The best order of 9 unequal ions in a linear harmonic trap

9 classical particles move on the x axis: 2 of kind A (charge q = 1, trap energy x²), 6 of kind B (charge q = 1, trap energy 1.5x²) and 1 of kind C (charge q = 3, trap energy 2x²). A pair at distance r adds qq′/r. Find the order in the ground state, and enclose its energy E₀.

Bounds, including the cost of other orders, are rounded outwards (lower ones down, upper ones up), and the closest rival's energy down and its slack up. Percentages come from the printed bounds.

Clusters first. Write each trap energy as kx²/2. The k total 26, so Lagrange's identity bounds the trap energy below by Σ_pairs kk′r²/52, and each pair can be minimized alone.
pair | number | energy | best r | minimum
AA | 1 | (1/13)r² + 1/r | 1.866 | 0.8037
AB | 12 | (3/26)r² + 1/r | 1.63 | 0.9201
AC | 2 | (2/13)r² + 3/r | 2.136 | 2.1064
BB | 15 | (9/52)r² + 1/r | 1.424 | 1.0532
BC | 6 | (3/13)r² + 3/r | 1.866 | 2.4112
So E₀ ≥ 46.32. The sum of a triple's three such pair energies has the minimum (certified as below) ABA 2.832 (×6), AAC 5.482 (×1), ABB 3.160 (×30), ABC 5.742 (×12), BBB 3.525 (×20), BBC 6.334 (×15). Each pair lies in 7 triples, and dividing the total by 7 gives E₀ ≥ 50.24. The 126 clusters of 4, divided by 21, give 53.19. The 126 clusters of 5, divided by 35, give 55.58.

In a fixed order each pair energy is convex in x′ − x, so it lies above its tangent at trial positions, a constant force qq′/r². The particles then decouple. With G the net force on one from the others, minimizing kx²/2 − Gx gives E ≥ E_trial − Σ (kx − G)²/(2k) for that whole order. Take AABBBBBBC at −2.26, −1.64, −1.11, −0.65, −0.23, 0.2, 0.63, 1.1, 2. For each later particle, a row gives the distance, the pair energy and the force on that particle.
A₁ | 0.62, 1.6129, 2.6015 | 1.15, 0.86957, 0.7561 | 1.61, 0.62112, 0.3858 | 2.03, 0.49261, 0.2427 | 2.46, 0.4065, 0.1652 | 2.89, 0.34602, 0.1197 | 3.36, 0.29762, 0.0886 | 4.26, 0.70423, 0.1653
A₂ | 0.53, 1.88679, 3.56 | 0.99, 1.0101, 1.0203 | 1.41, 0.70922, 0.503 | 1.84, 0.54348, 0.2954 | 2.27, 0.44053, 0.1941 | 2.74, 0.36496, 0.1332 | 3.64, 0.82418, 0.2264
B₃ | 0.46, 2.17391, 4.7259 | 0.88, 1.13636, 1.2913 | 1.31, 0.76336, 0.5827 | 1.74, 0.57471, 0.3303 | 2.21, 0.45249, 0.2047 | 3.11, 0.96463, 0.3102
B₄ | 0.42, 2.38095, 5.6689 | 0.85, 1.17647, 1.3841 | 1.28, 0.78125, 0.6104 | 1.75, 0.57143, 0.3265 | 2.65, 1.13208, 0.4272
B₅ | 0.43, 2.32558, 5.4083 | 0.86, 1.16279, 1.3521 | 1.33, 0.75188, 0.5653 | 2.23, 1.34529, 0.6033
B₆ | 0.43, 2.32558, 5.4083 | 0.9, 1.11111, 1.2346 | 1.8, 1.66667, 0.9259
B₇ | 0.47, 2.12766, 4.5269 | 1.37, 2.18978, 1.5984
B₈ | 0.9, 3.33333, 3.7037
particle | G | kx | slack
A₁ | −4.5249 | −4.52 | 6.00×10⁻⁶
A₂ | −3.3309 | −3.28 | 0.000648
B₃ | −3.129 | −3.33 | 0.00673
B₄ | −2.2851 | −1.95 | 0.0187
B₅ | −0.2231 | −0.69 | 0.0363
B₆ | 0.2669 | 0.6 | 0.0185
B₇ | 1.8896 | 1.89 | 2.67×10⁻⁸
B₈ | 3.3761 | 3.3 | 0.000965
C₉ | 7.9604 | 8 | 0.000196
The rows' pair energies sum to 5.35057 + 5.77926 + 6.06546 + 6.04218 + 5.58554 + 5.10336 + 4.31744 + 3.33333, and the trap adds 20.82880. The minimum for AABBBBBBC is therefore in [62.323, 62.406].

trial for AABBBBBBC | lower | upper | gap/E₀
equal spacing 0.5 from −2.2, matched to the equilibrium | 28 | 65 | 59%
equilibrium rounded to 0.1 | 58.2 | 62.6 | 7.1%
equilibrium rounded to 0.01 | 62.323 | 62.406 | 0.13%
equilibrium rounded to 0.001 | 62.40314 | 62.40330 | 0.00026%
Measured from the final upper bound, the cluster bounds leave 26%, 19%, 15% and 11%.

The closest rival, ABBBBBBAC, taken at −2.14, −1.49, −1, −0.56, −0.13, 0.29, 0.72, 1.22, 2.08, has the unbalanced forces −0.053, 0.083, −0.01, 0.253, −0.308, −0.232, 0.286, −0.048, 0.059, so it can't go below its energy less its slack, 62.952 − 0.052 = 62.9. Certifying all 128 orders (up to reflection) at their equilibria, in interval arithmetic, took 0.3 s. The table has the lowest 14 and the highest two.
rank | order | spacings | E, at least
1 | AABBBBBBC | 0.62, 0.53, 0.45, 0.43, 0.42, 0.43, 0.47, 0.90 | 62.40329
2 | ABBBBBBAC | 0.66, 0.49, 0.44, 0.42, 0.42, 0.44, 0.50, 0.86 | 62.950
3 | ABABBBBBC | 0.64, 0.47, 0.46, 0.43, 0.42, 0.43, 0.47, 0.90 | 63.080
4 | ABBBBBABC | 0.65, 0.49, 0.44, 0.42, 0.42, 0.44, 0.46, 0.88 | 63.40
5 | ABBABBBBC | 0.65, 0.48, 0.43, 0.43, 0.42, 0.43, 0.47, 0.89 | 63.45
6 | ABBBBABBC | 0.65, 0.49, 0.44, 0.42, 0.42, 0.42, 0.47, 0.89 | 63.61
7 | ABBBABBBC | 0.65, 0.48, 0.44, 0.42, 0.42, 0.43, 0.47, 0.89 | 63.62
8 | ABBBBBBCA | 0.66, 0.49, 0.44, 0.42, 0.42, 0.45, 0.78, 0.89 | 63.73
9 | BABBBBBAC | 0.52, 0.50, 0.44, 0.42, 0.42, 0.44, 0.50, 0.86 | 63.98
10 | BAABBBBBC | 0.51, 0.48, 0.46, 0.42, 0.42, 0.43, 0.47, 0.90 | 64.13
11 | BABBBBABC | 0.52, 0.49, 0.44, 0.42, 0.42, 0.44, 0.46, 0.88 | 64.44
12 | BABABBBBC | 0.52, 0.49, 0.43, 0.42, 0.42, 0.43, 0.47, 0.89 | 64.50
13 | BBABBBBAC | 0.54, 0.45, 0.44, 0.42, 0.42, 0.44, 0.50, 0.86 | 64.55
14 | BABBBABBC | 0.52, 0.49, 0.44, 0.42, 0.42, 0.42, 0.47, 0.89 | 64.65
127 | BBBAACBBB | 0.53, 0.45, 0.41, 0.42, 0.64, 0.64, 0.46, 0.54 | 70.77
128 | BBBACABBB | 0.53, 0.45, 0.42, 0.64, 0.64, 0.42, 0.45, 0.53 | 70.88
The first equilibrium's energy is at most 62.40330. So 62.40329 ≤ E₀ ≤ 62.40330, and the ground state is AABBBBBBC. Any inequivalent order costs at least 0.54 more, about 0.87% of E₀.